Particular solutions in a notched hexagon

The vertices are A(0, 0), B(5, 0), C(4, 4), D(3, 5), E(0, 4) and F(2, 1), anticlockwise. Enclose the lowest eigenvalues of the continuum −∇² with hard walls.

Bounds are rounded outwards (lower ones down, upper ones up), and the relative error ε is rounded up.

In polar coordinates about a corner, with θ = 0 on the next side and continuous across the polygon, write [ν] = J_ν(1.22r) sin νθ. If ν is a multiple of 180°/angle, this vanishes on both adjacent sides. The sum u of the terms below solves −∇²u = 1.22²u exactly, and is fitted to be small on the walls. Every fit starts from an accurate finite-element estimate of the level.

corner | angle | terms | r, θ at (2.5, 3) | value there
A | 26.57° | −1.06[6.776] | 3.905, 50.2° | 0.0187
B | 75.96° | −1.86[2.370] | 3.905, 25.8° | −0.4331
C | 149.04° | 1.12[1.208] − 0.64[2.416] − 1.04[3.623] | 1.803, 78.7° | 0.7281
D | 116.57° | 0.31[1.544] − 0.84[3.088] − 1.76[4.633] | 2.062, 57.5° | 0.2134
E | 74.74° | −0.28[2.408] | 2.693, 34.5° | −0.1265
F | 277.13° | 0.86[0.650] − 1.11[1.299] − 0.4[1.949] + 0.08[2.598] + 1.23[3.248] + 0.81[3.897] − 0.97[4.547] | 2.062, 229.4° | 0.5993

side | u at its midpoint, corner by corner | proved bound on its size along the side
AB | −0.480 + 0.486 − 0.001 + 0.001 = 0.006 | 0.027
BC | −0.049 − 0.012 + 0.030 + 0.038 = 0.007 | 0.027
CD | 0.032 + 0.020 − 0.045 + 0.018 = 0.025 | 0.034
DE | −0.114 + 0.460 − 0.183 − 0.170 = −0.007 | 0.043
EF | −0.0065 + 0.0880 + 0.3392 − 0.4204 = 0.0003 | 0.033
FA | −0.1192 − 0.2249 + 0.2754 + 0.0682 = −0.0005 | 0.014

On the disc of radius 1.5 about (2.5, 3), the angular mean of u is 1.000 J₀(1.22r), whose square integrates to 1.000²π×1.5²(J₀² + J₁²), with J₀ = 0.323 and J₁ = 0.582 at the rim. So ‖u‖ ≥ 1.76. Then ε = (wall maximum)√area/‖u‖ ≤ 0.043√16/1.76 ≤ 0.098, and Moler–Payne puts a level between 1.22²/(1 ± ε), in [1.35, 1.66]. It is λ₁, since finite elements prove λ₂ ≥ 2.70. Longer sums, with the wavenumber refitted, give:

terms | relative error ε | lower | upper | time
24 | 0.013 | 1.473 | 1.513 | 0.3 s
32 | 0.0039 | 1.486 | 1.499 | 0.4 s
40 | 0.0020 | 1.4896 | 1.4956 | 0.4 s
48 | 0.00069 | 1.4915 | 1.4937 | 0.5 s

With one corner left out and all 40 terms placed at the others, ε is 0.48 without F (ν = 0.650), 0.028 without C (ν = 1.208), 0.0089 without D (ν = 1.544), 0.0022 without B (ν = 2.370), 0.0019 without A (ν = 6.776) and 0.0015 without E (ν = 2.408).

Higher levels are enclosed in the same way, and numbered by finite-element bounds on their neighbours.

level | the one before ≤ | the next ≥ | ε, 48 terms | enclosure
2 | 1.50 | 4.40 | 0.00097 | 2.7266 to 2.7320
3 | 2.73 | 4.78 | 0.0011 | 4.4558 to 4.4657
4 | 4.47 | 5.97 | 0.00057 | 4.8451 to 4.8507